Ising network of six spins with a mode that stretches two bonds

With Pauli matrices X, Y, Z, and no cut-off on the quanta, whose energy is the unit,
H = h + a†a + gV(a + a†), g = 0.6,
h = 0.5(X₁ + X₂ + X₃ + X₄ + X₅ + X₆) + 0.5(Z₁Z₂ + Z₂Z₃ + Z₂Z₄ + Z₂Z₆ + Z₃Z₄ + Z₃Z₅ + Z₄Z₅ + Z₄Z₆ + Z₅Z₆),
V = Z₂Z₄ + Z₅Z₆.
Enclose the lowest energy E.

Bounds are rounded outwards (lower ones down, upper ones up). Gaps come from the printed numbers.

h has the lowest level −3.866. With |A|² = A†A, dropping |a + gV|² leaves h − 0.36V² ≥ −4.850, where
V² = 2 + 2Z₂Z₄Z₅Z₆.
The bound ignores the commutators
C = [h, V] = −i(Y₂Z₄ + Z₂Y₄ + Y₅Z₆ + Z₅Y₆),
D = [V, C] = −2(X₂ + X₄ + X₅ + X₆),
C†C = 4 + 2(X₂X₄ + X₅X₆) + 2(Y₂Z₄Y₅Z₆ + Y₂Z₄Z₅Y₆ + Z₂Y₄Y₅Z₆ + Z₂Y₄Z₅Y₆).

Eigenstates have ⟨[H, Va]⟩ = ⟨(C − V)a − gV²⟩ = 0. Adding cg times this and its adjoint turns the square into |a + g(1 − c)V − gcC|², and leaves h − g²[(1 + c²)V² − c(1 − c)D + c²C†C]. Its lowest level, a lower bound on E for any c, is at least −4.783 at c = 0.05, −4.744 at 0.1, −4.731 at 0.15, −4.743 at 0.2 and −4.782 at 0.25 (near the best of eleven values tried, 20 ms in all). For c = 0.15 the operator is
h − 0.3681V² + 0.0459D − 0.0081C†C = −0.7686 + 0.5(X₁ + X₃) + 0.4082(X₂ + X₄ + X₅ + X₆) + 0.5(Z₁Z₂ + Z₂Z₃ + Z₂Z₄ + Z₂Z₆ + Z₃Z₄ + Z₃Z₅ + Z₄Z₅ + Z₄Z₆ + Z₅Z₆) − 0.0162(X₂X₄ + X₅X₆) − 0.0162(Y₂Z₄Y₅Z₆ + Y₂Z₄Z₅Y₆ + Z₂Y₄Y₅Z₆ + Z₂Y₄Z₅Y₆) − 0.7362Z₂Z₄Z₅Z₆.

The adiabatic bound works with the coordinate q = (a + a†)/2 instead. The zero-point energy of an oscillator of frequency κ gives a†a ≥ (1 − κ²)q² − (1 − κ)/2, and what is left can be minimized at each q. The lowest level of h + 1.2qV is concave in q, so it lies above its chords, and its slope is at most 2.4 in size. At q = −1.4, −1.2, …, 1.4 it is at least −5.553, −5.12, −4.708, −4.332, −4.022, −3.824, −3.771, −3.867, −4.089, −4.404, −4.777, −5.184, −5.613, −6.054, −6.505. With κ = 0.2 the worst piece is −3.408 − 2.205q + 0.96q² − 0.4, at q ≈ 1.148, so E ≥ −5.075. A finer and wider grid gives −5.073 at κ = 0.2, and a coherent state at q = 1.1 gives E ≤ −4.621.

Ritz gives −4.257 with 1 quantum, −4.474 with 2, −4.632 with 4 and −4.656277 with 8. From below, E ≥ x if every 64×64 pivot Fₙ = h + n − x − (n + 1)g²VFₙ₊₁⁻¹V is positive, where a completed square shows Fₙ ≥ n/2 for large n. With that and Ritz at 20 quanta, E is in [−4.6563337, −4.6563336] (80 ms). Relative to the shift from h's level (≈ 0.790) the gaps are 25% (square), 9.5% (commutator) and 53% (adiabatic).

uncertified means | h | V² | D | C†C
lowest level at c = 0 | −3.69 | 3.21 | 4.50 | 4.74
at c = 0.15 | −3.58 | 3.45 | 3.51 | 4.71
Ritz state, with ⟨a†a⟩ ≈ 1.1 | −3.45 | 3.57 | 2.77 | 5.38

As g varies, with the lower bounds on the left:
g | square | commutator (c) | adiabatic (κ) | E | coherent state
0.15 | −3.916 | −3.902 (0.2) | −3.999 (0.85) | [−3.893, −3.892] | −3.877
0.3 | −4.074 | −4.023 (0.2) | −4.208 (0.6) | [−3.986, −3.985] | −3.933
0.45 | −4.373 | −4.277 (0.2) | −4.542 (0.35) | [−4.207, −4.206] | −4.141
0.6 | −4.850 | −4.731 (0.15) | −5.073 (0.2) | [−4.657, −4.656] | −4.621
0.9 | −6.430 | −6.342 (0.1) | −6.770 (0.1) | [−6.297, −6.296] | −6.286
1.2 | −8.839 | −8.783 (0.05) | −9.243 (0.05) | [−8.757, −8.756] | −8.753